A Landau-level droplet of seven bosons at L = 45 with V₀ and V₂ repulsion: bounds from smaller clusters

Seven bosons in the plane are restricted to one Landau level, with orbitals of angular momentum 0, 1, 2, … and total angular momentum L = 45, which leaves 11,044 states. A pair of relative angular momentum m (even) has the energy V_m = 1 at m = 0, 0.5 at m = 2 and 0 beyond. Bound the least interaction energy E.

Bounds are rounded outwards (lower ones down, upper ones up), the certificate's constant down, and the first term of each S(x) up. Gaps come from the printed numbers.

The energy is Σ V_m n_m, where n_m ≥ 0 is the mean number of pairs with that m, so conditions on the n_m bound it from below. The m of the 21 pairs sum to 7/2 times the part of L that isn't in the centre of mass, so Σ m n_m ≤ 7·45/2 = 157.5, a mean m ≤ 15/2. That allows n₄ = 21, so it gives only E ≥ 0.

The guiding-centre structure factor at wave number √x is a mean square. Averaged over directions, that says S(x) = 3.5 exp(x/2) + Σ n_m L_m(x) ≥ 0, with Laguerre's L_m. With the first term rounded up, that optimum has S(0.8) ≈ 5.23 + 21·(−0.604) ≈ −7.5. Imposing it at 19 points up to x = 5 gives 0.23, at n₀ ≈ 0.231, n₄ ≈ 13.61, n₁₄ ≈ 5.74 and n₁₆ ≈ 1.42 (rounded afterwards). The rounded certificate is V_m ≥ 0.3399 − 0.02346 m + 0.5307 L_m(0.5) + 0.1294 L_m(1.2) for m = 0, 2, …, 44, so E ≥ 21·0.3399 − 0.02346·157.5 − 0.5307·4.5 − 0.1294·6.38 ≥ 0.22. The unrounded certificate, which isn't printed, proves the stronger 0.23.

Clusters give another bound. Let e_k(M) be the least energy of k particles with angular momentum M. Any k of the seven have the same energy per pair as the whole, and a mean internal M ≤ 45(k − 1)/6, so the lower convex hull of e_k over all M ≤ 45 bounds that energy. Only M near the mean are listed, but the hull also takes in the others, bounded by diagonalization or by the hull for k − 1.
k = 3, mean M ≤ 15: the bound on e₃(12) is already 0, so there is no gain.
k = 4, mean M ≤ 45/2: for M = 18 to 27, e₄ ≥ 0.5354, 0.5354, 0.1596, 0.1596, 0.1596, 0.1596, 0, 0, 0, 0. The hull rests on M = 20 and 24, so E ≥ (21/6)·[(3/8)·0.1596 + (5/8)·0] ≥ 0.20.

From above, the best single configuration, in the orbitals 0² 9⁵ (exponents are occupations), has n₀, n₂, …, n₁₄ ≈ 2.89, 2.39, 5.71, 3.99, 1.02, 0.67, 0.70, 0.79 and, from all its unrounded n_m, E ≤ 4.09. Diagonalization gives 1.08, 1.92, 6.53, 3.72, 1.75, 0.86, 0.90, 1.12 and E ≤ 2.05.
bound | largest matrix | E ≥ | gap/2.05 | time
pairs | 1 | 0.00 | 100% | –
pairs and S(x) | 1 | 0.23 | 89% | 30 ms
k = 3 | 44 | 0.00 | 100% | 20 ms
k = 4 | 225 | 0.20 | 90% | 60 ms

For L = 42 to 47, the best of these methods, rerun at each L (reaching k = 5, 5, 4, 4, 4 and 4, with clusters capped at 1,600 states), put E in [1.43, 2.40], [1.29, 2.38], [0.32, 2.21], [0.23, 2.05], [0.14, 2.05], [0.06, 2.04].